Ground-state phase diagram of the hard-core lattice gas on the checkerboard lattice

The infinite checkerboard lattice consists of the integer points (x, y) with x + y odd, with metric R² = x² + y². Only symmetries that also keep the grid of points with x and y both even count. Each site has an occupation n = 0 or 1, and H = Σ V nᵢnⱼ − Σ μ nᵢ, counting each pair once, with couplings labelled by symmetry class. No two particles may form a pair of class 1, 2, 2′ or 3.

class | R² | example | pairs per site
1 | 2 | (1,0) to (0,1) | 2
2 | 4 | (−1,0) to (1,0) | 1
2′ | 4 | (0,1) to (2,1) | 1
3 | 8 | (−1,0) to (1,2) | 2
4 | 10 | (3,0) to (0,1) | 4
5 | 16 | (−3,0) to (1,0) | 1
5′ | 16 | (0,1) to (4,1) | 1

Bound the ground-state energy per site, E₀, for all real V₄, V₅, V₅′ and μ.

With spatial averages θ = ⟨n⟩ and P = ⟨nᵢnⱼ⟩, the energy per site is E = −μθ + 4V₄P₄ + V₅P₅ + V₅′P₅′. An inequality that holds in every state of a small cluster can be averaged over all the cluster's symmetry images. That makes it a linear constraint on these moments in any configuration, periodic or not. Below, a, b, c, … are the values on a cluster's sites, in order, and brackets give the classes of their pairs.

On the 4-site cluster a (0,−1), b (−3,0), c (1,0), d (0,1) [ac, ad, cd excluded; ab, bd in class 4; bc in 5], the integer N = a−b+c+d has ⟨N⟩ = 2θ and ⟨N²⟩ = 4θ − 4P₄ − 2P₅, so N(N−1) ≥ 0 gives L₁ = θ − 2P₄ − P₅ ≥ 0.
On the 4-site cluster a (1,0), b (0,1), c (4,1), d (1,2) [ab, ad, bd excluded; ac, cd in 4; bc in 5′], N = a+b−c+d has ⟨N⟩ = 2θ and ⟨N²⟩ = 4θ − 4P₄ − 2P₅′, so N(N−1) ≥ 0 gives L₂ = θ − 2P₄ − P₅′ ≥ 0.
On a (1,−2), b (0,−1), c (2,−1), d (−1,0), e (1,0), f (3,0), g (0,1), k (2,1), l (1,2) [ab, ac, ad, ae, af, bc, bd, be, bg, bk, ce, cf, cg, ck, de, dg, dl, ef, eg, ek, el, fk, fl, gk, gl, kl excluded; ag, ak, bf, bl, cd, cl, dk, fg in 4; df in 5; al in 5′], N = a+b+c+d+e+f+g+k+l has ⟨N⟩ = 9θ and ⟨N²⟩ = 9θ + 16P₄ + 2P₅ + 2P₅′, so (N−1)(N−2) ≥ 0 gives L₃ = 1 − 9θ + 8P₄ + P₅ + P₅′ ≥ 0.
On a (1,−2), b (0,−1), c (2,−1), d (−1,0), e (1,0), f (−2,1), g (0,1), k (2,1), l (−1,2), m (1,2), add these lines, whose means follow the arrows:
  −(b + c + d + e + g + k + l + m) → −8θ
  ak + bl + bm + cd + cm + dk + fm + kl → 8P₄
  cl − af → 0, in a further class 6, with R² = 18
Over 31 allowed states the least sum is −1, so L₄ = 1 − 8θ + 8P₄ ≥ 0.

These, with the obvious P₄ ≥ 0, P₅ ≥ 0 and P₅′ ≥ 0, enclose a polytope with 7 vertices. As E is linear, its least value at a vertex bounds E₀ from below.

vertex | k with Lₖ = 0 | θ | P₄ | P₅ | P₅′ | E
I | 1, 2 | 0 | 0 | 0 | 0 | 0
II | 1, 2, 4 | 1/8 | 0 | 1/8 | 1/8 | (V₅ + V₅′ − μ)/8
III | 1, 3, 4 | 1/8 | 0 | 1/8 | 0 | (V₅ − μ)/8
IV | 2, 3, 4 | 1/8 | 0 | 0 | 1/8 | (V₅′ − μ)/8
V | 1, 2, 3 | 1/5 | 1/10 | 0 | 0 | (2V₄ − μ)/5
VI | 1, 2, 3, 4 | 1/6 | 1/24 | 1/12 | 1/12 | (2V₄ + V₅ + V₅′ − 2μ)/12
VII | 3 | 1/9 | 0 | 0 | 0 | −μ/9

Periodic structures realize these:
I: the empty lattice.
II: particles only at (1,0), with periods (4,0), (0,4) (8-site 2×2 cell).
III: particles only where 2x + y ≡ 0 mod 8 (8-site cell).
IV: particles only where 2x + y ≡ 1 mod 8 (8-site cell).
V: particles only where 2x − y ≡ 0 mod 5 (10-site √5×√5 cell).
VI: particles only where 3x − y ≡ 1 mod 12 (12-site cell).
VII: particles only at (0,1), (3,4), with periods (6,0), (0,6) (18-site 3×3 cell).

As all 7 are realized, the bound is always exact. A realized vertex is a ground state wherever no adjacent vertex (in brackets) is lower, for example:
V: μ ≥ 2V₄ (I), 5V₅ + 3μ ≥ 16V₄ (III), 5V₅′ + 3μ ≥ 16V₄ (IV), 5V₅ + 5V₅′ + 2μ ≥ 14V₄ (VI), 2μ ≥ 9V₄ (VII).
VI: V₅ + V₅′ + μ ≥ 4V₄ (II), V₅ + μ ≥ 4V₄ + 2V₅′ (III), V₅′ + μ ≥ 4V₄ + 2V₅ (IV), 14V₄ ≥ 5V₅ + 5V₅′ + 2μ (V).
VII: μ ≥ 0 (I), 9V₅ ≥ μ (III), 9V₅′ ≥ μ (IV), 9V₄ ≥ 2μ (V).

The last table starts from the box in which each moment has its own range, and admits the Lₖ by cluster size. It counts the region's vertices and those that a structure realizes. The searches whose results were kept took 0.08 s, with candidate clusters and inequalities already listed.

inequalities | vertices | realized | relative volume
none | 16 | 1 | 62300
up to 4 sites | 6 | 1 | 2600
up to 9 sites | 6 | 5 | 1.03
up to 10 sites | 7 | 7 | 1.00